Extended Bose–Hubbard model on the Laves graph at fixed chemical potential: moment bootstrap

Each site of the infinite Laves graph (the cubic (10,3)-a net) holds any number of bosons, n = b†b. A site has 3 neighbours.
H = −Σ_⟨ij⟩ (b_i†b_j + h.c.) + 2 Σ_⟨ij⟩ n_i n_j + 3 Σ n_i(n_i − 1) − (23/2) Σ n_i.
Bound e, the lowest energy per site over all particle numbers.

Bounds and proved ranges are rounded outwards (lower ends down, upper ends up). Gaps come from the rounded bounds.

For a first lower bound, dropping (b_i − b_j)†(b_i − b_j) ≥ 0 and n_i n_j ≥ 0 from every bond leaves 3n(n − 1) − (29/2)n on each site. For n = 0, 1, 2, … this convex function starts 0, −29/2, −23, −51/2, −22, −25/2, so e ≥ −51/2.

Trial states give the upper bounds −10.41 from a mean-field product with ⟨n⟩ = 1.36 and |⟨b⟩| = 1.05; −10.65 from a product of clusters of 4 sites.

The bootstrap works with the moments of a large periodic lattice's ground state, which stays a ground state when averaged over the space group, complex conjugation and the global phase. Let 1 be a neighbour of site 0, and average over the choices. Then
e = −(23/2)⟨n⟩ + 3⟨b†²b²⟩ − 3⟨b₀†b₁⟩ + 3⟨n₀n₁⟩.
Minimizing this under constraints that the ground state obeys gives a lower bound. For any operators O, the matrix ⟨O†O′⟩ is positive (positivity), and ⟨[H, O]⟩ = 0 (stationarity). As no O can lower the energy, the matrix G(O, O′) = ½⟨O†[H, O′] + O′†[H, O]⟩ is positive too (stability). For example,
G(b, b) = (23/2)⟨n⟩ − 6⟨b†²b²⟩ + 3⟨b₀†b₁⟩ − 6⟨n₀n₁⟩
G(b†, b†) = −23/2 + (13/2)⟨n⟩ + 6⟨b†²b²⟩ − 3⟨b₀†b₁⟩ + 6⟨n₀n₁⟩
G(n, n) = 3⟨b₀†b₁⟩
G(b², b²) = 17⟨b†²b²⟩ − 12⟨b†³b³⟩ + 6⟨b₀†²b₀b₁⟩ − 12⟨b₀†²b₁†b₀²b₁⟩
G(b†b², b†b²) = (11/2)⟨b†²b²⟩ − (13/2)⟨b†³b³⟩ − 6⟨b†⁴b⁴⟩ + 6⟨b₀†²b₀b₁⟩ − 6⟨b₀†²b₁†b₀²b₁⟩ + 3⟨b₀†³b₀²b₁⟩ − 6⟨b₀†³b₁†b₀³b₁⟩
G(b†², b†²) = −34 + 28⟨n⟩ + 55⟨b†²b²⟩ + 12⟨b†³b³⟩ − 12⟨b₀†b₁⟩ + 48⟨n₀n₁⟩ − 6⟨b₀†²b₀b₁⟩ + 12⟨b₀†²b₁†b₀²b₁⟩
G(b, b†b²) = (11/2)⟨b†²b²⟩ − 6⟨b†³b³⟩ + 3⟨b₀†²b₀b₁⟩ − 6⟨b₀†²b₁†b₀²b₁⟩

The first rung is positivity for the operators 1, b₀², b₀³, and b, b† and n on site 0 and its 3 neighbours. Later rungs add stationarity and stability, which grow with the moments in use, and these groups of operators with their adjoints (not counting any that the first rung has):
hops (24 operators): b_i†b_j, n_j on bonds with an end within one step
far (36 operators): b within three steps
two-step (18 operators): b_i†b_k for two-step paths that contain site 0
cubics (104 operators): b_i, n_i b_i, n_i b_j, b_i†b_j² on the hops' bonds
pairs (37 operators): b_i², b_i b_j there
quartics (55 operators): b_i†²b_i², b_i†²b_i b_j, n_i n_j there
integers: ⟨O†(n₀ − m)(n₀ − m − 1)O′⟩ is positive, for m = 0…3 and O of degree 2 or less
Each dual certificate is checked in interval arithmetic. Its residual is controlled by a priori bounds ⟨b†ᵏbᵏ⟩ ≤ 3.5, 8.3, 17, 27, … for k = 1, 2, …, which follow from G(bᵏ, bᵏ) ≥ 0.

Each row keeps the earlier constraints. Where there was a choice, the first column shows the gap that each candidate would leave, and the best was taken. Gaps to −10.65 are relative to the size of the best trial state's hopping energy, which is 3.40.
gap if added | added | moments | largest matrix | e ≥ | gap | seconds (other candidates excluded)
– | first rung | 7 | 5 | −12.77 | 62% | 0.02
– | stationarity and stability | 15 | 5 | −12.77 | 62% | 0.02
hops 19%, far 62%, two-step 62%, cubics 46%, pairs 62%, quartics 62%, integers 62% | hops | 186 | 29 | −11.28 | 19% | 0.1
far 19%, two-step 17%, cubics 15%, pairs 15%, quartics 15%, integers 19% | quartics | 454 | 84 | −11.15 | 15% | 0.7
far 15%, two-step 14%, cubics 13%, pairs 14%, integers 15% | cubics | 1984 | 84 | −11.10 | 13% | 12
far 13%, two-step 13%, pairs 13%, integers 13% | two-step | 2299 | 102 | −11.09 | 13% | 19
far 12%, pairs 13%, integers 13% | far | 2724 | 102 | −11.07 | 12% | 28
pairs 12%, integers 12% | integers | 2798 | 102 | −11.07 | 12% | 41
– | pairs | 2957 | 102 | −11.07 | 12% | 36
The last rung has 150 stationarity equations. Its gap is 16% without hops, 15%* without quartics, 15% without stability, 14% without cubics, 13% without two-step, 13% without far, 13% without stationarity and still 12% without integers or without pairs. An asterisk means that the solver stalled short of the optimum, and the entry is the best that was certified with those constraints or some of them.

Some optimal moments of the first and last rungs follow. They are uncertified, and quantities at an optimum use their unrounded values. Extremizing a moment on the last rung, with the energy held below the best trial state's, proves a range for it. A dash marks a first-rung moment that isn't in e, or a range that wasn't calculated.
moment | first rung | last rung | proved range
⟨n⟩ | 1.46 | 1.39 | 1.24 to 1.49
⟨b†²b²⟩ | 242.94 | 1.12 | 0.75 to 1.68
⟨b₀†b₁⟩ | 1.46 | 1.20 | 0.90 to 1.28
⟨n₀n₁⟩ | −240.142 | 1.721 | –
⟨b†³b³⟩ | – | 0.454 | –
At the last optimum, G(b, b†b²)² ≤ G(b, b) G(b†b², b†b²) reads 0.205² ≤ 2.54 × 2.71. The density is strictly between 1 and 2, which excludes a Mott insulator of integer filling. In all, −11.07 ≤ e ≤ −10.65. Fitted to the last rung's moments, the operator A ≈ b₀ − 0.066n₀b₀ − 0.61 Σ_j b_j + 0.17n₀ Σ_j b_j + 0.073 Σ_j n_j b_j has ⟨A†A⟩ = 0.046 before rounding, against 1.4 for its first term alone, so its square is a nearly tight constraint.

With stationarity, stability, hops, quartics and cubics added, at other chemical potentials:
coefficient of Σ n | e ≥ | trial state's e | ⟨n⟩
−17/2 | −7.32 | −6.91 | 0.97 to 1.25
−10 | −9.11 | −8.69 | 1.10 to 1.37
−13 | −13.28 | −12.81 | 1.36 to 1.63
−29/2 | −15.66 | −15.16 | 1.49 to 1.75